Ground-state bootstrap of a pair of double wells

On the whole of ℝ², with ħ = 1, H = ½(p_x² + p_y²) + V and
  V = −0.5(x² + y²) + (x⁴ + y⁴) + (x − y)².
Bound the ground energy E₀ on both sides.

Bounds, including derived ones, are rounded outwards (lower ones down, upper ones up). Widths, growth factors and percentages come from the printed numbers, and keep two significant digits.

Expanded, V = x⁴ + y⁴ + 0.5x² − 2xy + 0.5y². The ground state is invariant under (x, y) → (−x, −y) and (x, y) → (y, x). The partial derivatives of V are
  V_x = 4x³ + x − 2y
  V_y = 4y³ − 2x + y
Stationarity, ⟨[H, O]⟩ = 0, gives
  O = xp_x: ⟨p_x²⟩ = 4⟨x⁴⟩ + ⟨x²⟩ − 2⟨xy⟩
So E₀ = ⟨ε⟩, with ε = 3x⁴ + 3y⁴ + x² − 4xy + y².

Every state has ⟨O†O⟩ ≥ 0, and the ground state also has ⟨O†[H, O]⟩ ≥ 0, as O cannot lower its energy. For O = ∂_x + W, with a polynomial W, these are ⟨P⟩ ≥ 0 and ⟨N⟩ ≥ 0, where
  P = xV_x + W² − W_x, N = ½V_xx − 2WV_x + 0.5|∇W|², and likewise in the other variables.

From below:
  O = ∂_x + 1.5x − 0.7y: P₁ = 4x⁴ + 3.25x² − 4.1xy + 0.49y² − 1.5
  O = ∂_y − 0.7x + 1.5y: P₂ = 4y⁴ + 0.49x² − 4.1xy + 3.25y² − 1.5
  ε − 0.5P₁ − 0.5P₂ = x⁴ + y⁴ − 0.87x² + 0.1xy − 0.87y² + 1.5
This equals 1.06 + Σ vᵀGv, where the positive pivots of G's Gaussian elimination show that it is a sum of squares:
  v = (y², x², 1), G = [1, 0, −0.461; 0, 1, −0.461; −0.461, −0.461, 0.44], pivots ≈ 1.0, 1.0, 0.015
  v = (y, x), G = [0.052, 0.05; 0.05, 0.052], pivots ≈ 0.052, 0.0039
Hence E₀ ≥ 1.06.

From above:
  O = ∂_x + 2.9x − 0.1y: N₃ = −23.2x⁴ + 0.8x³y + 0.2x² + 11.8xy − 0.4y² + 4.71
  O = ∂_y − 0.1x + 2.9y: N₄ = 0.8xy³ − 23.2y⁴ − 0.4x² + 11.8xy + 0.2y² + 4.71
  −ε − 0.16N₃ − 0.16N₄ = 0.712x⁴ − 0.128x³y − 0.128xy³ + 0.712y⁴ − 0.968x² + 0.224xy − 0.968y² − 1.5072
This equals −2.22 + vᵀGv:
  v = (y², xy, x², 1), G = [0.712, −0.064, −0.02, −0.484; −0.064, 0.04, −0.064, 0.112; −0.02, −0.064, 0.712, −0.484; −0.484, 0.112, −0.484, 0.7128], pivots ≈ 0.71, 0.034, 0.59, 0.018
Hence E₀ ≤ 2.22.

Give weight 1 to x and y and weight 2 to each momentum. Both conditions, for all O up to a total weight, and stationarity, for products of two such O, form a semidefinite program in the moments. Its least and greatest ⟨H⟩ bound E₀, and its duals are checked exactly. The width between the bounds is relative to the zero-point energy, E₀ − min V ≈ 1.66.

constraints | free moments | lower | upper | width | seconds
⟨V⟩ with position moments only | 5 | −0.1251 | none | — | 0.03
weight 2, without ⟨O†[H, O]⟩ ≥ 0 | 5 | 1.14 | none | — | 0.03
weight 2 (8 operators) | 5 | 1.14 | 2.13 | 0.60 | 0.06
weight 3 (16 operators) | 10 | 1.5315 | 1.580 | 0.029 | 0.09
weight 4 (30 operators) | 16 | 1.535264 | 1.53589 | 3.8×10⁻⁴ | 0.1
weight 5 (50 operators) | 25 | 1.53528568 | 1.5352870 | 8.0×10⁻⁷ | 0.3
weight 6 (80 operators) | 35 | 1.53528572 | 1.53528574 | 1.2×10⁻⁸ | 1

Trial states give E₀ ≤ 1.608 (Hartree product) and E₀ ≤ 1.53528573 (44 oscillator states a variable). The bootstrap's upper bound passes the first at weight 3.

With constraints left out at weight 4, each bound's distance from the opposite end of the best interval, [1.53528572, 1.53528573], grows by the factor in brackets:

restriction | lower | upper
momenta appear in no product | 1.5264 (×410) | 1.97 (×720)
no O above weight 2 mixes variables | 1.53493 (×16) | 1.5383 (×5.0)
⟨O†O⟩ only without momenta | 1.32 (×9900) | 1.609 (×120)
⟨O†[H, O]⟩ ≥ 0 only to weight 3, stationarity kept | 1.5315 (×170) | 1.580 (×74)
⟨O†O⟩ only to weight 3 | 1.5326 (×120) | 1.550 (×24)

The same constraints bound other means. The further columns are uncertified.

mean of | certified at weight 4 | a loose optimum at weight 2, without ⟨O†[H, O]⟩ ≥ 0 | Hartree product state
x² | [0.28029, 0.28089] | 0.42 | 0.26
xy | [0.07608, 0.07668] | 0.19 | 0 within 10⁻⁴
x⁴ | [0.21320, 0.21345] | 0.18 | 0.18
p_x² | [0.98092, 0.98137] | 0.75 | 0.99

O = x + y − 0.08x³ − 0.05x²y − 0.05xy² − 0.08y³ has zero mean, ⟨O[H, O]⟩ ≤ 0.8413 and ⟨O²⟩ ≥ 0.6043, so E₁ − E₀ ≤ 1.393 (diagonalization gives 1.386). A Gaussian with variances 0.25 and 0.25 gives E₀ ≤ 1.6250, above the best upper bound by 5.4% of the zero-point energy. The harmonic approximation min V + ½Σω, with min V ≈ −0.125 and ω ≈ 1.41, 2.45, gives 1.805, which is provably too high.